An infinite doubly bridged ribbon of SiS₂, with a cell of 6.1 bohr and model ions

The chain runs along x with period a = 6.1 bohr, and each cell holds Si at (0, 0, 0) and S at ±(1/2, 2.9, 0), given as (x/a, y, z) with y and z in bohr. The atoms are clamped model ions, with Z = 4, r_c = 1 for Si, and Z = 6, r_c = 0.8 for S. They repel as point charges, and attract an electron by −Z[erf(2r/r_c + 2) + erf(2r/r_c − 2)]/2r. Electrons, N = 16 per cell, move in all of three-dimensional space with kinetic energy p²/2 and repulsion 1/r (atomic units). Bound the ground-state energy per cell, e, in the limit of long periodic supercells.

Bounds are rounded outwards (lower ones down, upper ones up). Gaps and percentages come from the printed numbers.

From below. Replace the repulsion by erf(r/s)/r with s = 1.5, which is smaller and has a positive Fourier transform. Its energy then lies above its tangent at any reference charge (Onsager). Neutralize each ion by Gaussian clouds ∝ exp(−r²/w²), with the charges Si 4 (w = 2.2); S 6 (w = 1.7). The electrons become independent, and a cloud of charge q adds q erf(r/√(w² + s²))/r to its ion's potential, which makes it short-ranged:

r | 0.4 | 0.9 | 2 | 3 | 4
Si | 1.2 | −0.095 | −0.57 | −0.15 | −0.034
S | 1.8 | −1.4 | −0.64 | −0.12 | −0.019

The constants per cell are −N/(s√π) = −6.018 for the electrons' self-energy, −16.949 for the clouds', and 1.444 from the leftover repulsions Σqq′ erfc(d/√(w² + w′² + s²))/d between sites at distance d. They come from these pairs, at unrounded d:

pair | d | number per cell | energy
Si–S | 4.209 | 4 | 1.359
S–S | 5.800 | 1 | 0.024
Si–Si | 6.100 | 1 | 0.033
S–S | 6.100 | 2 | 0.028
others | – | – | 0.0004

Neumann walls can only lower the levels, so cut space at a centred tube of cross-section 15 × 11. Outside it the potential exceeds −0.0055, so nothing there lies below the Fermi level, −0.155. Each screened ion's potential is negative from the walls on, so adding its mirror images lowers the potential inside and makes it periodic. Those bands are certified with 3891 cosine and plane waves, where a Schur complement for the others costs 0.0063, and on 19 k-points, where concavity in k costs 0.0059. With both allowances they sum to at least −5.999, and the occupied ones, with all but the farthest waves' part of that complement, are:

band | parity | near k = 0 | sampled range | electrons | energy
1 | even in y, even in z | −0.765 | −0.765 to −0.726 | 2 | −1.493
2 | odd in y, even in z | −0.715 | −0.715 to −0.686 | 2 | −1.402
3 | even in y, even in z | −0.370 | −0.455 to −0.370 | 2 | −0.806
4 | odd in y, even in z | −0.207 | −0.347 to −0.207 | 2 | −0.553
5 | even in y, even in z | −0.237 | −0.317 to −0.237 | 2 | −0.587
6 | even in y, odd in z | −0.247 | −0.247 to −0.190 | 2 | −0.443
7 | odd in y, even in z | −0.173 | −0.194 to −0.168 | 2 | −0.362
8 | odd in y, odd in z | −0.190 | −0.190 to −0.155 | 2 | −0.347
The energies total −5.993. Concavity, the farthest waves and rounding take off another 0.006.

From above. Take Bloch orbitals that vanish on the walls (3443 waves, periodic parts frozen around each of 7 k-points). Confining the electric field to the tube can only raise its energy (Thomson), which bounds the electrostatics by an Ewald sum over mirror images, whose cores only repel. The freezing damps exchange at separation r by no more than a factor 1 − (r/23)², and what lies beyond is negative and dropped.

trial state | kinetic | ions and Hartree ≤ | exchange ≤ | e ≤ | time
unpolarized | 8.272 | −26.158 | −4.881 | −22.76 | 12 s

The lower bound depends on the clouds as follows, each with its own s. The sums list the three constants in the order above, and gaps are relative to the trial state's exchange energy.

clouds | s | constants + bands | e ≥ | gap to −22.76, over 4.881 | time
points (w = 0) | 2.2 | −4.103 − 22.568 + 0.158 − 4.210 | −30.73 | 163% | 6 s
Si 4 (w = 2.2); S 6 (w = 1.7) | 1.5 | −6.018 − 16.949 + 1.444 − 5.999 | −27.53 | 98% | 6 s

At fixed clouds, s trades two losses, measured here in the best trial state: the dropped repulsion erfc(r/s)/r, mirror images included, and the energy of the density's fluctuations about its mean.

s | dropped repulsion | fluctuations | constants + bands | e ≥
0.68 | 0.437 | 8.77 | −13.275 − 19.093 + 0.888 − 1.556 | −33.04
1 | 0.957 | 4.86 | −9.027 − 18.363 + 1.046 − 2.586 | −28.93
1.5 | 2.17 | 2.40 | −6.018 − 16.949 + 1.444 − 5.999 | −27.53
1.9 | 3.42 | 1.53 | −4.751 − 15.733 + 1.912 − 9.585 | −28.16
2.2 | 4.49 | 1.14 | −4.103 − 14.834 + 2.361 − 12.508 | −29.09

The walls can also be moved in. The spreads are the electrons' uncertified rms y and z.

tube | potential outside ≥ | e ≥ (Neumann) | spread | e ≤ (Dirichlet) | spread
11 × 7 | −0.25 | −28.16 | some at the floor | −22.03 | 2.72, 1.17
13 × 9 | −0.042 | −27.60 | 2.89, 1.27 | −22.65 | 2.81, 1.27
15 × 11 | −0.0055 | −27.53 | 2.86, 1.25 | −22.76 | 2.85, 1.31

So −27.53 ≤ e ≤ −22.76, a gap of 0.298 per electron. Per cell it is 98% of the trial exchange energy and 21% of the upper bound's size. Narrowing the tube to 11 × 7 costs 0.63 below and 0.73 above, and there the proved floor outside, which is not sharp, limits the Fermi level. At s = 1.5 the two losses make up 45.5% and 50.3% of the gap, and the band sum's allowances 0.3%, which leaves 3.9% for the rest.